Squares of spin sums for a Heisenberg magnet on a graph of seven sites and eleven bonds

Site i has spin sᵢ and spin vector Sᵢ (ħ = 1). Enclose the lowest eigenvalue E₀ of
  (a) H = S₁·S₂ + 2S₁·S₃ + S₂·S₄ + S₂·S₅ + S₂·S₆ + 2S₃·S₄ + S₃·S₅ + S₃·S₆ + S₃·S₇ + S₅·S₇ + S₆·S₇, with spin 5/2 on sites 1, 4, 5 and 6; 2 on sites 2, 3 and 7
  (b) H = S₁·S₂ + S₁·S₃ + S₂·S₄ + S₂·S₅ + S₂·S₆ + S₃·S₄ + S₃·S₅ + S₃·S₆ + S₃·S₇ + S₅·S₇ + S₆·S₇, with spin 5/2 on sites 1, 2, 3, 4 and 7; 2 on sites 5 and 6

Bounds are rounded outwards (lower ones down, upper ones up). Percentages come from the rounded numbers as printed, and those for product states are rounded up.

(a) Each Sᵢ² is a number, so any diagonal may be added to the matrix of couplings. The diagonal (5/2, 9/2, 13/2, 5/2, 5/2, 5/2, 3/2) makes it positive semidefinite:
  2H + (5/2)S₁² + (9/2)S₂² + (13/2)S₃² + (5/2)S₄² + (5/2)S₅² + (5/2)S₆² + (3/2)S₇² = (1/10)(5S₁ + 2S₂ + 4S₃)² + (1/10)(2S₂ + 4S₃ + 5S₄)² + (1/6)(2S₃ + 2S₅ + 2S₆ + 3S₇)² + (1/66)(6S₂ + 2S₃ + 11S₅ − 4S₆)² + (5/154)(6S₂ + 2S₃ + 7S₆)² + (19/630)(−8S₂ + 9S₃)² + (1/18)S₂².
So E₀ ≥ −[(5/2)·(35/4) + (9/2)·6 + (13/2)·6 + (5/2)·(35/4) + (5/2)·(35/4) + (5/2)·(35/4) + (3/2)·6]/2 = −325/4 = −81.25. Not every square can vanish:
  (2S₃ + 2S₅ + 2S₆ + 3S₇)² ≥ 6. With A = S₃ + S₅ + S₆ and B = S₇ it equals 6(A + B)² − 2A² + 3B², which is least when A + B, A and B have the spins 0, 2 and 2.
  (−8S₂ + 9S₃)² ≥ 294. With A = S₂ and B = S₃ it equals −72(A + B)² + 136A² + 153B², which is least when the spins are 4, 2 and 2.
  S₂² ≥ 6, as its spin is at least 2.
This adds [(1/6)·6 + (19/630)·294 + (1/18)·6]/2, and E₀ ≥ −76.15.

For an upper bound, take coherent spins in a plane, with sites 1 to 7 at 0°, 180°, 180°, 0°, 0°, 0°, 180°. Each bond gives its coupling times sᵢsⱼ times a cosine. Leaving out any zeros, ⟨H⟩ = 5·(−1) + 10·(−1) + 5·(−1) + 5·(−1) + 5·(−1) + 10·(−1) + 5·(−1) + 5·(−1) + 4 + 5·(−1) + 5·(−1) = −56. For classical vectors of lengths sᵢ the same identity gives H ≥ −225/4, so no product state is more than 0.5% deeper.

To do better, take the state with
  S₁ + S₄ + S₅ + S₆ (spin 10) and S₂ + S₃ + S₇ (spin 6) coupled to spin 4 up, with scalar product −66 and ⟨S₁ᶻ⟩ = ⟨S₄ᶻ⟩ = ⟨S₅ᶻ⟩ = ⟨S₆ᶻ⟩ = 11/5, ⟨S₂ᶻ⟩ = ⟨S₃ᶻ⟩ = ⟨S₇ᶻ⟩ = −8/5
In a group of sites at its largest spin p, Sᵢ acts as sᵢ/p times the group's spin, and an inner bond gives sᵢsⱼ. The moments follow from a rule: if spins p and q are coupled to total spin S with Sᶻ = S, the first has the mean z component [S(S+1) + p(p+1) − q(q+1)]/(2S + 2). This gives ⟨H⟩ = −11/2 + 2·(−11/2) − 11/2 − 11/2 − 11/2 + 2·(−11/2) − 11/2 − 11/2 + 4 − 11/2 − 11/2 = −62.

Hence −76.15 ≤ E₀ ≤ −62, a gap of 23% of the trial energy's depth below the spectrum's mean (at 0).

(b) The diagonal (2, 4, 3, 2, 3, 3, 1) makes the couplings positive semidefinite:
  2H + 2S₁² + 4S₂² + 3S₃² + 2S₄² + 3S₅² + 3S₆² + S₇² = (1/2)(2S₁ + S₂ + S₃)² + (1/2)(S₂ + S₃ + 2S₄)² + (S₃ + S₅ + S₆ + S₇)² + (−S₂ + S₃)² + (1/2)(2S₂ + S₅ + S₆)² + (3/2)(S₅ − S₆)².
So E₀ ≥ −[2·(35/4) + 4·(35/4) + 3·(35/4) + 2·(35/4) + 3·6 + 3·6 + 35/4]/2 = −141/2 = −70.5. Also
  (2S₁ + S₂ + S₃)² ≥ 5. With A = S₁ and B = S₂ + S₃ it equals 2(A + B)² + 2A² − B², which is least when the spins are 3/2, 5/2 and 4.
  (S₂ + S₃ + 2S₄)² ≥ 5. With A = S₂ + S₃ and B = S₄ it equals 2(A + B)² − A² + 2B², which is least when the spins are 3/2, 4 and 5/2.
  (−S₂ + S₃)² ≥ 5. With A = S₂ and B = S₃ it equals −(A + B)² + 2A² + 2B², which is least when the spins are 5, 5/2 and 5/2.
  (2S₂ + S₅ + S₆)² ≥ 5. With A = S₂ and B = S₅ + S₆ it equals 2(A + B)² + 2A² − B², which is least when the spins are 3/2, 5/2 and 4.
  (S₅ − S₆)² ≥ 4. With A = S₅ and B = S₆ it equals −(A + B)² + 2A² + 2B², which is least when the spins are 4, 2 and 2.
This adds [(1/2)·5 + (1/2)·5 + 5 + (1/2)·5 + (3/2)·4]/2, and E₀ ≥ −245/4 = −61.25.

For an upper bound, take coherent spins in a plane, with sites 1 to 7 at 0°, 180°, 180°, 0°, 0°, 0°, 180°. Then ⟨H⟩ = (25/4)·(−1) + (25/4)·(−1) + (25/4)·(−1) + 5·(−1) + 5·(−1) + (25/4)·(−1) + 5·(−1) + 5·(−1) + 25/4 + 5·(−1) + 5·(−1) = −195/4 = −48.75. For classical vectors the same identity gives H ≥ −99/2, so no product state is more than 1.6% deeper.

To do better, take the state with
  S₂ + S₃ + S₇ (spin 15/2) and S₁ + S₄ + S₅ + S₆ (spin 9) coupled to spin 3/2 up, with scalar product −75 and ⟨S₁ᶻ⟩ = ⟨S₄ᶻ⟩ = 5/3, ⟨S₂ᶻ⟩ = ⟨S₃ᶻ⟩ = ⟨S₇ᶻ⟩ = −3/2, ⟨S₅ᶻ⟩ = ⟨S₆ᶻ⟩ = 4/3
This gives ⟨H⟩ = −125/18 − 125/18 − 125/18 − 50/9 − 50/9 − 125/18 − 50/9 − 50/9 + 25/4 − 50/9 − 50/9 = −1975/36 ≤ −54.8611.

Hence −61.25 ≤ E₀ ≤ −54.8611, a gap of 12% of the trial energy's depth below the spectrum's mean (at 0).